Nine spin-polarized electrons on Haldane's sphere at 2l = 13 with V₁ and V₃ repulsion

N = 9 spin-polarized electrons share the 14 orbitals of one Landau level on a sphere, a finite shell with l = 13/2. That is one flux quantum above the value 2l = (5/3) N − 3 of the Read–Rezayi ν = 3/5 state. With n_m the number of pairs of angular momentum 2l − m (m odd), and Haldane's pseudopotentials V_m as coefficients,
H = n₁ + 0.75 n₃.
Bound the ground-state energy E.

After allowing for any numerical error, bounds are rounded outwards (lower ones down, upper ones up), and the certificate's constant down. Gaps come from the printed numbers, and the shares of the excess are rounded to sum to 100%.

The 7 numbers n_m ≥ 0 sum to 36. Spread evenly over the pair states they give 16.121, the mean energy of all 2,002 states. The occupations 11000111111100 of the L_z orbitals give E ≤ 14.615. An unrestricted determinant (0.1 s) gives E ≤ 14.559. The best vector in 102 occupation states (20 ms) gives E ≤ 13.862. Gaps to the best upper bound are given as shares of the 2.259 gained below that mean.

Minimizing ⟨H⟩ over mean n_m, under conditions that every state obeys, bounds E from below. The rank-k density multipole has the square G_k = 9 + 2 Σ R_k(m) n_m ≥ 0, where the 6j symbol in R_k(m) = 14(−1)^m{13/2 13/2 13−m; 13/2 13/2 k} makes it a polynomial in x = (13 − m)(14 − m)/97.5 − 1: R₁ = x, R₂ = (195 x² + 2 x − 65)/128. The five holes form h_m = n_m − (2/7) w_m ≥ 0 pairs in a channel of w_m states, so n₁ ≥ 50/7, n₃ ≥ 6, n₅ ≥ 34/7 and so on.
With G₁ alone, the minimum 5.705 has n₁ ≈ 5.71 and n₅ ≈ 30.29, where R₁ ≈ 0.600, −0.262 and G₁ = 0. Dually, with rounded multipliers, every V_m ≥ 0.3035 + 1.1607 R₁, and Σ R_k n_m ≥ −4.5, so E ≥ 36·0.3035 − 4.5·1.1607 ≥ 5.702.
With G₁ and G₂ alone, the minimum 9.308 has n₁ ≈ 9.31, n₅ ≈ 22.49 and n₁₃ = 269/64, where R₂ ≈ 0.050, −0.408, 1.000 and G₁ = G₂ = 0. Dually, again with rounded multipliers, every V_m ≥ 0.4315 + 0.9077 R₁ + 0.4762 R₂, so E ≥ 36·0.4315 − 4.5·1.3839 ≥ 9.306.
With G₁, …, G₅ alone, the minimum 11.521 has n₁ ≈ 8.72, n₃ ≈ 3.74, n₅ ≈ 15.94 and n₉ ≈ 7.60, where R₅ ≈ −0.400, 0.326, −0.350, 0.441 and G₁ = G₂ = G₅ = 0.
With G₁, …, G₆ alone, the minimum 11.776 has n₁ ≈ 8.91, n₃ ≈ 3.82, n₅ ≈ 13.71, n₇ ≈ 3.75 and n₉ ≈ 5.81, where R₆ ≈ −0.242, −0.058, −0.083, 0.322, −0.378 and G₁ = G₂ = G₅ = G₆ = 0.
Each row gives the bound, and the multipole that its minimum violates most, both from unrounded n_m.
conditions | E ≥ | gap | worst multipole | time
G_k, k ≤ 1 | 5.705 | 361% | G₅ = −17 | <1 ms
G_k, k ≤ 2 | 9.308 | 202% | G₅ = −23 | <1 ms
G_k, k ≤ 3 | 9.308 | 202% | G₅ = −23 | <1 ms
G_k, k ≤ 4 | 9.308 | 202% | G₅ = −23 | <1 ms
G_k, k ≤ 5 | 11.521 | 104% | G₉ = −8.3 | <1 ms
G_k, k ≤ 6 | 11.776 | 92% | G₉ = −2.9 | 1 ms
G_k, k ≤ 8 | 11.776 | 92% | G₉ = −2.9 | 1 ms
G_k, k ≤ 10 | 11.915 | 86% | all ≥ 0 | 1 ms
all G_k, holes | 12.635 | 54% | all ≥ 0 | 2 ms

A rounded certificate for the full linear program subtracts
0.4565 G₁ + 0.2147 G₂ + 0.0814 G₅ + 0.0425 G₉ + 0.3062 h₃ + 0.2346 h₁₃
from H, leaving the constant −5.25168 and pair energies ≥ 0.49680. So E ≥ 36·0.49680 − 5.25168 ≥ 12.633. The best trial state's excess of 1.229 over that sits, by unrounded values, in G₂ (46%), h₃ (21%), G₅ (13%), G₁ (12%) and G₉ (8%). The unrounded certificate, which isn't printed, proves the stronger 12.635.

For cubic O, O†O + OO† has no three-body part, so it constrains the n_m too. Its positivity for O = a†a†a† (T1: 15 blocks up to 2×2, 20 ms) gives 12.642 (gap 54%). Adding O = a†a†a (T2: 19 blocks up to 7×7, 60 ms) gives 13.411 (gap 20%). In all, 13.411 ≤ E ≤ 13.862, with the lower bound from the run with T2, whose own certificate isn't printed.

The mean n_m at each optimum, and the structure factor from all the unrounded n_m (uncertified):
m | x | spread evenly | linear program | + T1, T2 | best trial
1 | 0.60 | 9.89 | 8.14 | 8.35 | 8.73
3 | 0.13 | 8.31 | 6.00 | 6.75 | 6.84
5 | −0.26 | 6.73 | 12.25 | 9.82 | 9.39
7 | −0.57 | 5.14 | 4.25 | 5.70 | 4.95
9 | −0.79 | 3.56 | 3.65 | 3.53 | 3.83
11 | −0.94 | 1.98 | 1.43 | 1.56 | 1.97
13 | −1.00 | 0.40 | 0.29 | 0.29 | 0.29
G_k/9 for k = 1, …, 12, linear program: 0, 0, 1.08, 0.64, 0, 0.31, 1.08, 0.75, 0, 0.04, 0.26, 0.34.
+ T1, T2: 0.00, 0.15, 0.95, 0.47, 0.21, 0.45, 0.74, 0.59, 0.27, 0.18, 0.22, 0.30.
Best trial: 0.04, 0.29, 0.76, 0.50, 0.22, 0.36, 0.77, 0.56, 0.26, 0.20, 0.34, 0.32.

With the same H and other fluxes:
2l | E ≥ | E ≤
11 | 16.875 | 16.876
12 | 14.968 | 15.219
13 | 13.411 | 13.862
14 | 11.953 | 12.573
The cusp E(12) + E(14) − 2E(13) lies between −0.803 and 0.970, which leaves its sign open.